Cluster expansion of a lattice gas on the pyrochlore lattice: how to share the energy among clusters

The infinite pyrochlore lattice has sites (0,0,0), (1,1,0), (1,0,1), (0,1,1), repeated with periods (2,2,0), (2,0,2) and (0,2,2), with metric R² = x² + y² + z². Each site has an occupation n = 0 or 1, and H = Σ V nᵢnⱼ + Σ W nᵢnⱼnₖ − Σ μ nᵢ, counting each pair once, with couplings labelled by symmetry class. W acts on every image of the equilateral triangle (0,0,0), (1,1,0), (1,0,1) (2 per site).

class | R² | example | pairs per site
1 | 2 | (0,0,0) to (1,1,0) | 3

Bound the ground-state energy per site, E₀, for (V₁, W, μ) = (3, −1, 8), (3, −1, 12) and (2, −1, 3).

With spatial averages θ = ⟨n⟩, P = ⟨nᵢnⱼ⟩ and T = ⟨nᵢnⱼnₖ⟩, the energy per site is E = 3V₁P₁ + 2WT − μθ. If a cluster's energy ε averages to E over its symmetry images, then E₀ ≥ min ε. Equal shares divide each coefficient by the number of such terms in the cluster. Optimized shares, from a linear program, move weight between terms that are congruent under the lattice's symmetries. Consistent marginals also allow differences of congruent products that are not in H, which average to zero too. Every bound is checked exactly on all states. The clusters need not be nested, and a site's letter also stands for its value.

sites | cluster | terms in θ, P₁, T | states up to symmetry
7 | a (2,1,−1), b (1,2,−1), c (0,0,0), d (1,1,0), e (2,2,0), f (1,0,1), g (0,1,1) | 7, 12, 8 | 26
8 | a (0,0,0), b (1,1,0), c (2,2,0), d (3,3,0), e (1,0,1), f (0,1,1), g (3,2,1), k (2,3,1) | 8, 13, 8 | 88
10 | a (2,1,−1), b (1,2,−1), c (0,0,0), d (1,1,0), e (2,2,0), f (2,−1,1), g (1,0,1), k (0,1,1), l (1,−1,2), m (2,0,2) | 10, 18, 12 | 312
12 | a (0,−1,−1), b (−1,0,−1), c (2,1,−1), d (1,2,−1), e (−1,−1,0), f (0,0,0), g (1,1,0), k (2,2,0), l (2,−1,1), m (1,0,1), o (1,−1,2), p (2,0,2) | 12, 21, 13 | 752

The 7-site cluster can be checked by hand. The table below lists its states up to symmetry, with their sums of the terms in θ, P₁, T, and their energies.
For (3, −1, 8), equal shares for (θ, P₁, T) are (−8/7, 3/4, −1/4), which gives ε₁ ≥ −43/14. Adding (2/7)(ab + ae + be + cf + cg + fg) − (2/7)(ad + bd + cd + de + df + dg), which averages to 0, gives ε₁′ ≥ −5/2.
For (3, −1, 12), equal shares are (−12/7, 3/4, −1/4), which gives ε₂ ≥ −44/7. Adding (3/14)(ab + ae + be + cf + cg + fg) − (3/14)(ad + bd + cd + de + df + dg), which averages to 0, gives ε₂′ ≥ −5.
For (2, −1, 3), equal shares are (−3/7, 1/2, −1/4), which gives ε₃ ≥ −6/7. Adding (3/56)(a + b + c + e + f + g) − (9/28)d, which averages to 0, gives ε₃′ ≥ −3/4.

abcdefg | sums of its terms | 28ε₁ | 28ε₁′ | 28ε₂ | 28ε₂′ | 28ε₃ | 8ε₃′
0000000 | 0, 0, 0 | 0 | 0 | 0 | 0 | 0 | 0
0000001 | 1, 0, 0 | −32 | −32 | −48 | −48 | −12 | −3
0000011 | 2, 1, 0 | −43 | −35 | −75 | −69 | −10 | −2
0000101 | 2, 0, 0 | −64 | −64 | −96 | −96 | −24 | −6
0000111 | 3, 1, 0 | −75 | −67 | −123 | −117 | −22 | −5
0001000 | 1, 0, 0 | −32 | −32 | −48 | −48 | −12 | −6
0001001 | 2, 1, 0 | −43 | −51 | −75 | −81 | −10 | −5
0001011 | 3, 3, 1 | −40 | −48 | −88 | −94 | −1 | −2
0001101 | 3, 2, 0 | −54 | −70 | −102 | −114 | −8 | −4
0001111 | 4, 4, 1 | −51 | −67 | −115 | −127 | 1 | −1
0010011 | 3, 3, 1 | −40 | −16 | −88 | −70 | −1 | 1
0010100 | 2, 0, 0 | −64 | −64 | −96 | −96 | −24 | −6
0010101 | 3, 1, 0 | −75 | −67 | −123 | −117 | −22 | −5
0010111 | 4, 3, 1 | −72 | −48 | −136 | −118 | −13 | −2
0011011 | 4, 6, 4 | −30 | −30 | −94 | −94 | 8 | 1
0011100 | 3, 2, 0 | −54 | −70 | −102 | −114 | −8 | −4
0011101 | 4, 4, 1 | −51 | −67 | −115 | −127 | 1 | −1
0011111 | 5, 7, 4 | −41 | −49 | −121 | −127 | 10 | 2
0100111 | 4, 2, 0 | −86 | −70 | −150 | −138 | −20 | −4
0101111 | 5, 6, 2 | −48 | −64 | −128 | −140 | 10 | 2
0110110 | 4, 2, 0 | −86 | −70 | −150 | −138 | −20 | −4
0110111 | 5, 4, 1 | −83 | −51 | −163 | −139 | −11 | −1
0111110 | 5, 6, 2 | −48 | −64 | −128 | −140 | 10 | 2
0111111 | 6, 9, 5 | −38 | −46 | −134 | −140 | 19 | 5
1110111 | 6, 6, 2 | −80 | −32 | −176 | −140 | −2 | 2
1111111 | 7, 12, 8 | −28 | −28 | −140 | −140 | 28 | 8

For (3, −1, 8), take particles only where y ≡ 1 mod 2 (4-site cell, space group Imma). Its moments (θ, P₁, T) are (1/2, 1/6, 0), so E₀ ≤ −5/2. The table gives a lowest state of each cluster under equal shares, and its lower bounds. Gaps, in brackets, are relative to the ordering energy (a uniformly random configuration’s energy minus this one’s), −2 + 5/2 = 1/2. Consistent marginals gain nothing over optimized shares on these clusters.

sites | lowest state | equal | optimized
7 | 0100111 | −43/14 (114%) | −5/2
8 | 00001111 | −34/13 (23%) | −5/2
10 | 0110100111 | −33/10 (160%) | −5/2
12 | 000111010011 | −19/7 (43%) | −5/2

So E₀ = −5/2. On 7 sites equal shares pick 0100111, which, averaged over the cluster's symmetries, gives ⟨ad⟩ = 0 but ⟨ab⟩ = 1/3, although these are congruent.

For (3, −1, 12), take vacancies only where x + y − z ≡ 2 mod 4 (4-site cell, space group R-3m). Its moments are (3/4, 1/2, 1/4), so E₀ ≤ −5. Gaps, in brackets, are relative to the ordering energy, −4 + 5 = 1. Consistent marginals gain nothing over optimized shares on these clusters.

sites | lowest state | equal | optimized
7 | 1110111 | −44/7 (129%) | −5
8 | 10111111 | −287/52 (52%) | −5
10 | 1110110111 | −193/30 (143%) | −5
12 | 111110011111 | −526/91 (78%) | −5

So E₀ = −5.

For (2, −1, 3), take particles only where x − y − z ≡ 2 mod 4 (4-site cell, space group R-3m). Its moments are (1/4, 0, 0), so E₀ ≤ −3/4. Gaps, in brackets, are relative to the ordering energy, −1/4 + 3/4 = 1/2. Consistent marginals gain nothing over optimized shares on these clusters. An entry “same” repeats the bound to its left.

sites | lowest state | equal | optimized
7 | 0000101 | −6/7 (21%) | −3/4
8 | 00000101 | −3/4 | same
10 | 0000100101 | −9/10 (30%) | −3/4
12 | 000001010001 | −3/4 | same

So E₀ = −3/4. On 7 sites equal shares pick 0000101, which gives ⟨d⟩ = 0 but ⟨a⟩ = 1/3.

The linear programs for the two largest clusters took 0.1 s on 10 sites and 0.3 s on 12 sites.